3 to 15 fermions held together by springs and a Gaussian core

N identical fermions move in the three-dimensional continuum at zero total momentum, with H = Σpᵢ²/2m + Σv(rᵢⱼ) over all pairs and v(r) = r² + 2 exp(−(r/0.5)²). Units are ħ = m = 1. All have the same spin. Bound the bottom E of the spectrum for N = 3, 5, 7 and 15.

Bounds are rounded outwards (lower ones down, upper ones up), with each boson energy in the summary rounded up. Gaps come from the printed numbers.

Pairs. At zero total momentum H is the sum over pairs of ap² + v with a = 2/N (Hall–Post), so an even pair is above that operator's lowest even level, and an odd pair above its lowest odd one. Here every pair is odd.
Stars. H is also half the sum, over each choice of a central particle, of the others moving independently around it in ap² + v with a = 1/(N − 1) (Lévy-Leblond). They must fill its levels by Pauli's rule. Let Fₙ be the sum of the lowest n states; labels such as 1p count the levels within a partial wave. A spin state with n particles then contributes [(N − n)Fₙ + nFₙ₋₁]/2.
Upper bounds come from determinants of oscillator orbitals, the lowest being exp(−r²/2s), filled in the order x, y, z, xx, xy, xz, yy, …. With Q quanta, their internal kinetic energy is (Q + (3/2)(N − 1))/2s, and their potential energy is a sum of Talmi integrals Iₖ, the means of v in the densities r²ᵏ exp(−r²/2s). As v is convex in r², any tangent α + λr² lies below it, and that solvable problem bounds E from the same side (envelope theory).

N = 3. At a = 2/3 the even and odd levels are at least 2.654 and 4.132. So E ≥ 3 × 4.132 ≥ 12.39. At a = 1/2 the lowest states are at or above 2.357 (1s) and 3.600 (1p ×3), so E ≥ 1.5 F₂ = 1.5 × 5.957 ≥ 8.93. The determinant has Q = 2 and ⟨H⟩ = 2.5/s + 3I₁. At s = 0.418, I₀, I₁, … ≈ 1.475, 2.141, so ⟨H⟩ ≈ 5.981 + 6.423 and E ≤ 12.41. The tangent at r = 1.43 has α ≈ 0.005146 and λ ≈ 0.9978, so E ≥ 3α + 5√(6λ) ≥ 12.24.

N = 5. At a = 2/5 the even and odd levels are at least 2.159 and 3.241. So E ≥ 10 × 3.241 ≥ 32.41. At a = 1/4 the lowest states are at or above 1.821 (1s) and 2.614 (1p ×3), so E ≥ 2.5 F₄ = 2.5 × 9.663 ≥ 24.15. The determinant has Q = 5 and ⟨H⟩ = 5.5/s + (81/8)I₁ − (11/4)I₂ + (21/8)I₃. At s = 0.329, I₀, I₁, … ≈ 1.276, 1.725, 2.325, 2.967, so ⟨H⟩ ≈ 16.72 + 18.86 and E ≤ 35.58. The tangent at r = 1.32 has α ≈ 0.01498 and λ ≈ 0.9925, so E ≥ 10α + 11√(10λ) ≥ 34.80.

N = 7. At a = 2/7 the even and odd levels are at least 1.907 and 2.775. So E ≥ 21 × 2.775 ≥ 58.27. At a = 1/6 the lowest states are at or above 1.599 (1s), 2.193 (1p ×3) and 2.919 (1d ×5), so E ≥ 3.5 F₆ = 3.5 × 14.016 ≥ 49.05. The determinant has Q = 9 and ⟨H⟩ = 9/s + (157/8)I₁ − (31/4)I₂ + (73/8)I₃. At s = 0.28, I₀, I₁, … ≈ 1.183, 1.506, 1.993, 2.530, so ⟨H⟩ ≈ 32.14 + 37.20 and E ≤ 69.34. The tangent at r = 1.27 has α ≈ 0.02352 and λ ≈ 0.9874, so E ≥ 21α + 18√(14λ) ≥ 67.41.

N = 15. At a = 2/15 the even and odd levels are at least 1.500 and 2.002. So E ≥ 105 × 2.002 ≥ 210.2. At a = 1/14 the lowest states are at or above 1.288 (1s), 1.589 (1p ×3), 2.001 (1d ×5), 2.296 (2s) and 2.472 (1f ×7), so E ≥ 7.5 F₁₄ = 7.5 × 28.244 ≥ 211.8. The determinant has Q = 30 and ⟨H⟩ = 25.5/s + (5817/64)I₁ − 84I₂ + (4137/32)I₃ − (561/8)I₄ + (2493/64)I₅. At s = 0.197, I₀, I₁, … ≈ 1.07474, 1.17279, 1.45190, 1.80130, 2.17799, 2.56526, so ⟨H⟩ ≈ 129.44 + 164.70 and E ≤ 294.2. The tangent at r = 1.16 has α ≈ 0.05868 and λ ≈ 0.9632, so E ≥ 105α + 51√(30λ) ≥ 280.3.

Summary. The first bound puts every pair in the even level. The gap is between the best lower bound and the upper one, relative to the trial state's kinetic energy.
N | no Pauli rule | parity | stars | envelope | upper bound | gap
3 | 7.96 | 12.39 | 8.93 | 12.24 | 12.41 | 0.33% (parity)
5 | 21.59 | 32.41 | 24.15 | 34.80 | 35.58 | 4.7% (envelope)
7 | 40.04 | 58.27 | 49.05 | 67.41 | 69.34 | 6.0% (envelope)
15 | 157.5 | 210.2 | 211.8 | 280.3 | 294.2 | 11% (envelope)
Subtracting the energy of a Gaussian state of as many bosons proves that antisymmetry costs at least 12.39 − 8.00 = 4.39 for N = 3, 34.80 − 21.75 = 13.05 for N = 5, 67.41 − 40.48 = 26.93 for N = 7 and 280.3 − 161.2 = 119.1 for N = 15.